Is Seidl's plan optimal for three electrons with a softened Coulomb repulsion?

On a continuous line, the unit cells from x = 0 to 12 have constant densities ρ = A 0.3, B 0.2, C 0.4, D 0.4, E 0.3, F 0.3, G 0.2, H 0.3, J 0.1, K 0.2, L 0.1, M 0.2. Pairs at distance d repel with w = 1/√(d² + 6.25). V is the least mean repulsion of any plan, a joint distribution of the 3 positions with density ρ.

Bounds on V are rounded outwards (lower ones down, upper ones up), and percentages come from the printed numbers. Numbers after “at least” are rounded down, and those after “within” up, as is the constant κ.

With ∫xρ = 15.5 and ∫x²ρ = 111.40, the mean d² of a pair is at most (111.40 − 240.25/3) ≈ 31.3, which would need a fixed centre of mass. As w is falling and convex in d², V ≥ 0.489.

The running totals of ρ are 0.3, 0.5, 0.9, 1.3, 1.6, 1.9, 2.1, 2.4, 2.5, 2.7, 2.8, 3. Seidl's plan puts particles where they reach t, t + 1 and t + 2, for t uniform in (0, 1), moving linearly through
t | positions | repulsion, at the unrounded positions
0 | 0, 3.25, 6.5 | 0.631
0.1 | 0.33, 3.5, 7 | 0.621
0.3 | 1, 4, 7.67 | 0.622
0.4 | 1.5, 4.33, 8 | 0.634
0.5 | 2, 4.67, 9 | 0.608
0.6 | 2.25, 5, 9.5 | 0.594
0.7 | 2.5, 5.33, 10 | 0.580
0.8 | 2.75, 5.67, 11 | 0.546
0.9 | 3, 6, 11.5 | 0.534
1 | 3.25, 6.5, 12 | 0.519
Integrating over t gives V ≤ 0.5933766. The plan would be optimal if w were convex in d, but w is concave below d ≈ 1.77. The tangent at d = 3.19 stays under w down to 0, and using it on that stretch makes w convex and gives V ≥ 0.5928243. The two differ because neighbours come within 2.67.

A plan on cell centres becomes a continuous one, with the same distances, when all particles slide together across their cells. This one gives V ≤ 0.5994:
probability | cells | d | repulsion, rounded
0.1 | ADG | 3, 6, 3 | 0.2561 + 0.1538 + 0.2561 = 0.6660
0.2 | ADH | 3, 7, 4 | 0.2561 + 0.1345 + 0.2120 = 0.6026
0.1 | BEH | 3, 6, 3 | 0.2561 + 0.1538 + 0.2561 = 0.6660
0.1 | BEJ | 3, 7, 4 | 0.2561 + 0.1345 + 0.2120 = 0.6026
0.1 | CEK | 2, 7, 5 | 0.3123 + 0.1345 + 0.1789 = 0.6257
0.1 | CFK | 3, 7, 4 | 0.2561 + 0.1345 + 0.2120 = 0.6026
0.1 | CFL | 3, 8, 5 | 0.2561 + 0.1193 + 0.1789 = 0.5543
0.1 | CFM | 3, 9, 6 | 0.2561 + 0.1071 + 0.1538 = 0.5170
0.1 | DGM | 3, 8, 5 | 0.2561 + 0.1193 + 0.1789 = 0.5543

For a lower bound, take any plan and round each coordinate up or down at random, independently and without bias, to a mesh of spacing h. That adds a variance of h²/6 on average, so if w″ ≤ κ the repulsion rises by at most κh²/6 for each pair, or κh²/2 in all. Here w″ peaks at d² = 9.375, and κ = 0.013 suffices. Whatever the plan, each cell's weight goes equally to its ends, giving node occupations m. So for any potential u on the nodes, the rounded plan costs at least the mesh bound, Σmu + min(repulsion − Σu), minimized over all their configurations. For h = 1, with an optimal u rounded:
x = 0, 1, 2, 3, 4, 5, 6, 7, 8, 9, 10, 11, 12: m = 0.15, 0.25, 0.3, 0.4, 0.35, 0.3, 0.25, 0.25, 0.2, 0.15, 0.15, 0.15, 0.1; u = 0.1047, 0.1681, 0.2436, 0.3151, 0.3151, 0.3029, 0.2798, 0.2607, 0.1974, 0.134, 0.0856, 0.0373, 0
Rounded down, Σmu is 0.67114 and the minimum is −0.07800, with particles at 1, 4 and 8.

Finer meshes, with upper bounds from sliding plans across cells of side h (the best of which stands for V in gap/V), give
h | nodes | mesh bound | κh²/2, rounded up | V ≥ | V ≤ | gap/V | time
1 | 13 | 0.5931 | 0.0065 | 0.5866 | 0.5994 | 2.2% | 0.01 s
1/2 | 25 | 0.5931 | 0.0017 | 0.5914 | 0.5947 | 0.56% | 0.01 s
1/4 | 49 | 0.59349 | 0.00041 | 0.59308 | 0.59354 | 0.078% | 0.02 s
1/8 | 97 | 0.593407 | 0.000102 | 0.593305 | 0.593414 | 0.018% | 0.06 s
1/16 | 193 | 0.5933844 | 0.0000254 | 0.5933590 | 0.5933863 | 0.0046% | 0.4 s
1/32 | 385 | 0.5933784 | 0.0000064 | 0.5933720 | 0.5933790 | 0.0012% | 3 s

The best of these bounds are 0.5933720 ≤ V ≤ 0.5933766, so Seidl's plan is within 0.00078%, but not proved optimal. Changing the range in w = 1/√(d² + s), and taking the better of the mesh h = 1/16 and the bounds from Seidl's plan:
s | V ≥ | V ≤ | Seidl's plan | which is
1 | 0.6913 | 0.6914 | 0.6914 | optimal, as the tangent at d = 1.28 leaves w unchanged at all its distances
2.25 | 0.6626 | 0.6627 | 0.6627 | optimal, as the tangent at d = 1.91 leaves w unchanged at all its distances
16 | 0.49252 | 0.49254 | 0.49329 | too high by at least 0.15%
56.25 | 0.33202 | 0.33203 | 0.33545 | too high by at least 1.0%